Casimir bounds for Cr₄Ni₂ as a singly bridged pair of triangles

Sites 1, 2, 5, 6 are Cr³⁺ (s = 3/2); sites 3, 4 are Ni²⁺ (s = 1). H = Σ J Sᵢ·Sⱼ over 7 bonds (model values, cm⁻¹):
J = 20 on 1–2, 1–3, 2–3, 4–5, 4–6, 5–6
J = 8 on 3–4
Bound E₀, the lowest of its 2304 energies, by splitting H into solvable pieces.

Bounds are rounded outwards (lower ones down, upper ones up). Gaps, the slack and its shares come from the printed numbers.

If H is a sum of pieces, E₀ is at least the sum of their lowest eigenvalues. S(A) sums the spins on the sites A, so S(A)² = Σ s(s+1) + 2Σ Sᵢ·Sⱼ. Two such spins of sizes a and b, coupled to c (written a ⊗ b → c), have S(A)·S(B) = [c(c+1) − a(a+1) − b(b+1)]/2. Images are under the 8 symmetries generated by (5 6), (1 2) and (1 5)(2 6)(3 4).

Minimizing each bond, E₀ ≥ −2×20×(3/2)×(3/2 + 1) − 4×20×1×(3/2 + 1) − 8×1×(1 + 1) = −366. That would need S₃·S(1,2,4) = −2×2.5 − 2 = −7, below its minimum −5.

A star is a site with some of its neighbours. A linear program shares the couplings among stars:
  4 S₃·S(1,2,4) ≥ −4×1×(4 + 1) = −20; likewise S₄·S(3,5,6)
  10 S₁·S(2,3) ≥ −10×(3/2)×(5/2 + 1) = −52.5; likewise S₂·S(1,3), S₅·S(4,6) and S₆·S(4,5)
  6 S₃·S(1,2) ≥ −6×1×(3 + 1) = −24; likewise S₄·S(5,6)
Pairs in several pieces get their full J: 2×10 = 20 on 1–2; 10 + 6 + 4 = 20 on 1–3; 2×4 = 8 on 3–4 (and pairs equivalent by symmetry). So E₀ ≥ −2×20 − 4×52.5 − 2×24 = −298. No weights do better: ⟨Sᵢ·Sⱼ⟩ = −3.25 on 1–2, 5–6; −2 on 1–3, 2–3, 4–5, 4–6; −1 on 3–4 obeys all such inequalities at this energy. But it makes S(1,2,3)² = 9.5 + 2×(−3.25 − 2×2) = −5, below its minimum 0.

Adding triangles:
  10 S(1,2,3)² ≥ 0; likewise S(4,5,6)²
  8 S₃·S₄ ≥ −8×1×(1 + 1) = −16
Subtract the squares' s(s+1) terms, 40×3.75 + 20×2 = 190. So E₀ ≥ −16 − 190 = −206.

S(A)², S(B)² and S(A)·S(B) commute, so mixed pieces are solvable too, bonded or not:
  4 S₃·S(1,2,4) + S(1,2,4)² is least at 1 ⊗ 2 → 1: 4×(−3) + 6 = −6 [2 images]
  8 S(1,2,3)² ≥ 0; likewise S(4,5,6)²
  −2 S₃·S(5,6) + S(5,6)² is least at 1 ⊗ 1 → 2: −2×1 + 2 = 0 [2 images]
Pairs in several pieces get their full J: 16 + 2×2 = 20 on 1–2; 16 + 4 = 20 on 1–3; 2 − 2 = 0 on 1–4; 2×4 = 8 on 3–4 (and pairs equivalent by symmetry). Subtract the squares' s(s+1) terms, 18×2 + 40×3.75 = 186. So E₀ ≥ −2×6 − 186 = −198.

Any state's mean energy bounds E₀ from above. A collinear state with 2, 3, 5 down frustrates 2–3, 4–6 and gives −2×45 − 2×30 − 8 + 2×30 = −98. In a coupled state Sᵢ acts as gᵢS(A) (projection theorem), with g = 1 at first. Joining A to B adds the energy K times the product S(A)·S(B), where K = Σ J gᵢgⱼ over the bonds between them:
  S₄ with S₆, 1 ⊗ 3/2 → 3/2: product (3.75 − 2 − 3.75)/2 = −1, K = 20, energy −20; g scales by (2 − 1)/3.75 = 4/15 and 11/15.
  S₂ with S₃, 3/2 ⊗ 1 → 3/2: product (3.75 − 3.75 − 2)/2 = −1, K = 20, energy −20; g scales by (3.75 − 1)/3.75 = 11/15 and 4/15.
  S(4,6) with S₅, 3/2 ⊗ 3/2 → 0: product (0 − 3.75 − 3.75)/2 = −3.75, K = 20×(4/15) + 20×(11/15) = 20, energy −75.
  S₁ with S(2,3), 3/2 ⊗ 3/2 → 0: product (0 − 3.75 − 3.75)/2 = −3.75, K = 20×(11/15) + 20×(4/15) = 20, energy −75.
So E₀ ≤ −2×20 − 2×75 = −190, with S = 0.

method | certified E₀ | relative gap to −192.24
7 bonds | ≥ −366.00 | 90%
+ 12 stars | ≥ −298.00 | 55%
+ 2 triangles | ≥ −206.00 | 7.2%
6 pieces as above | ≥ −198.00 | 3.0%
SDP, ⟨O†O⟩ ≥ 0 for O linear in the spins (5 moments, <0.1 s) | ≥ −206.01 | 7.2%
SDP, O quadratic (33 moments, <0.1 s) | ≥ −193.16 | 0.48%
collinear | ≤ −98.00 | 49%
coupled | ≤ −190.00 | 1.2%
diagonalization (blocks ≤ 81, <0.1 s) | −192.25 to −192.24 | 0

Uncertified ⟨Sᵢ·Sⱼ⟩, averaged over images, in the ground state (coupled state in brackets): −2.75 (−2.75) on 1–2, −0.97 (−1.00) on 1–3, −0.56 (0.00) on 3–4. The last split's slack, −192.24 + 198 = 5.76, divides among its pieces by how far their means in that state (from unrounded correlations) exceed their minima:
piece | mean | minimum | share with images
4 S₃·S(1,2,4) + S(1,2,4)² | −5.01 | −6 | 34%
−2 S₃·S(5,6) + S(5,6)² | 0.99 | 0 | 34%
8 S(1,2,3)² | 0.90 | 0 | 31%
Rounding makes the shares total 99%.

Diagonalization finds S = 0 for the ground state. It puts other total spins, led by 1, above −177.46, so at least 14.78 cm⁻¹ higher.